Sum-rule bounds on the frontier π polarizability of acetanilide

Acetanilide, C₈H₉NO, has the SMILES CC(=O)Nc1ccccc1, whose order numbers its heavy atoms. Its heavy atoms are held planar, with these (x, y, z) in Å and their images under x → −x: C1 (0, 0.48, −3.45), C2 (0, −0.31, −2.15), O3 (0, −1.53, −2.13), N4 (0, 0.48, −1.02), C5 (0, 0.10, 0.34), C6 (0, 1.13, 1.29), C7 (0, 0.84, 2.65), C8 (0, −0.49, 3.09), C9 (0, −1.51, 2.14), C10 (0, −1.23, 0.77), H on C1 (0, −0.22, −4.28), H on C1 (0.89, 1.12, −3.52). The other hydrogens lie on the outer bisectors, with N–H = 1.01 Å and C–H = 1.09 Å. π means odd in x. Ĥ is the Coulomb Hamiltonian of 8 of its 12 valence π electrons (64 electrons in all are frozen) in 8 orbitals: π₃² π₄² π₅² π₆² of Hartree–Fock (RHF) in 6-31G, and the lowest 4 of the 5 virtual π combinations closest to the STO-3G space. Its rounded integrals define a finite-basis problem, not the continuum one. Energies are in Eh, with totals counted from E(RHF) = −437.344 Eh. The Fock levels are π₃ −0.501 (23% on O3), π₄ −0.437, π₅ −0.337, π₆ −0.306 (27% on C8), π₇ 0.208 (27% on C2), π₈ 0.233 (27% on C7), π₉ 0.277 (30% on C2) and π₁₀ 0.462. Percentages are uncertified weights of orbitals on atoms and, below, of vectors in excitations i → a of the RHF determinant (only the largest are listed).

ψ is the lowest of 1764 ¹A′ states (in Cs). An excited state n, at ω above it, has strength s = |⟨n|Z|ψ⟩|², where Z sums the electrons' coordinates. Bound α_zz = 2Σs/ω, and likewise α_yy, in atomic units, from the sums m_k = Σsωᵏ, which are expectation values in ψ, and a sharp floor under ω. Bounds are rounded outwards. Widths are taken from the printed bounds; other table entries, intermediate steps and diagnostics use unrounded values.

Z takes ψ into 1763 excited ¹A′ states, as 50% π₆ → π₇ and 30% π₅ → π₈. The lowest (42% π₆ → π₈) has ω ≥ Δ = 0.242. Both ψ and Δ come from an untimed diagonalization, and are then verified. The sums are m₀ = 6.57897, m₁ = 2.66850, m₂ = 1.15974 and m₃ = 0.571695. Putting every ω at Δ gives Unsöld's α_zz ≤ 2m₀/Δ = 13.158/0.242 ≈ 54.4. The mean is a₁ = m₁/m₀ = 0.40561, so by convexity α_zz ≥ 13.158/0.40561 ≈ 32.4. With the variance b₁² = m₂/m₀ − a₁² ≈ 0.01176, the worst case is a 2×2 matrix with elements a₁, b₁ and a* that has one level at Δ. That needs a* = 0.242 + 0.01176/(0.40561 − 0.242) ≈ 0.3139, so α_zz ≤ 13.158/(0.40561 − 0.01176/0.3139) ≈ 35.8. From m₃ the true element is a₂ ≈ 0.9037, and 13.158/(0.40561 − 0.01176/0.9037) ≈ 33.51 is a lower bound again. In general the sums through m_2k fix k Lanczos steps, and α_zz = 2m₀/(a₁ − b₁²/(a₂ − b₂²/…)). As the derivatives of 1/ω alternate in sign, this is too low when cut off after a_k (Gauss), and too high when closed by the a* that puts a pole at Δ (Radau):
k | a_k | b_k | a* | α_zz ≥ | ≤ | width/middle
1 | 0.4056 | 0.1084 | 0.3139 | 32.4 | 35.8 | 10%
2 | 0.9037 | 0.3230 | 0.4189 | 33.51 | 33.95 | 1.3%
3 | 0.9610 | 0.4999 | 0.7029 | 33.66 | 33.78 | 0.36%
4 | 1.388 | 0.5274 | 0.6479 | 33.708 | 33.736 | 0.083%
5 | 1.549 | 0.6286 | 0.6805 | 33.7170 | 33.7238 | 0.020%

The 5 steps take 14 ms. At k = 2, Gauss puts the rounded strengths 6.305 at 0.383 and 0.274 at 0.926, and Radau 0.605 at 0.242, 5.839 at 0.407 and 0.135 at 1.079. The uncertified spectrum's main lines are 2.56 at 0.338 (82% π₆ → π₇), 0.823 at 0.408 (46% π₅ → π₇) and 1.49 at 0.415 (29% π₅ → π₈). Radau's pole at Δ gives 15% of its bound, but the real level only 0.053% of α_zz. The upper side has 52% of the unrounded slack. The oscillator strengths sum to 2m₁ = 5.34, against 8 active electrons.

Y takes ψ into 1763 excited ¹A′ states, as 25% π₆ → π₈, 19% π₅ → π₇ and 9.4% π₅ → π₉. The lowest (42% π₆ → π₈) has ω ≥ Δ = 0.242. Here m₀ = 6.475, so α_yy ≤ 12.95/0.242 ≈ 53.6, and then:
k | a_k | b_k | a* | α_yy ≥ | ≤ | width/middle
1 | 0.4618 | 0.09174 | 0.2803 | 28.0 | 30.0 | 6.9%
2 | 0.8388 | 0.2811 | 0.3835 | 28.66 | 28.88 | 0.76%
3 | 0.9310 | 0.4580 | 0.6251 | 28.733 | 28.783 | 0.17%

By each table's last row, the difference α_zz − α_yy lies in [4.9340, 4.9908], and its sign is settled at k = 1. At a frequency ν < 0.242, 2/ω becomes 1/(ω − ν) + 1/(ω + ν). At k = 5, the ν² coefficient of α_zz lies in [236.3, 237.7], and α_zz(ν) in:
ν | k = 1 | k = 2 | k = 5
0.073 | [33.5, 37.9] | [34.75, 35.40] | [35.028, 35.045]
0.15 | [37.5, 48.2] | [39.4, 41.6] | [40.10, 40.22]
0.22 | [45.9, 120.0] | [49.7, 69.7] | [51.7, 54.2]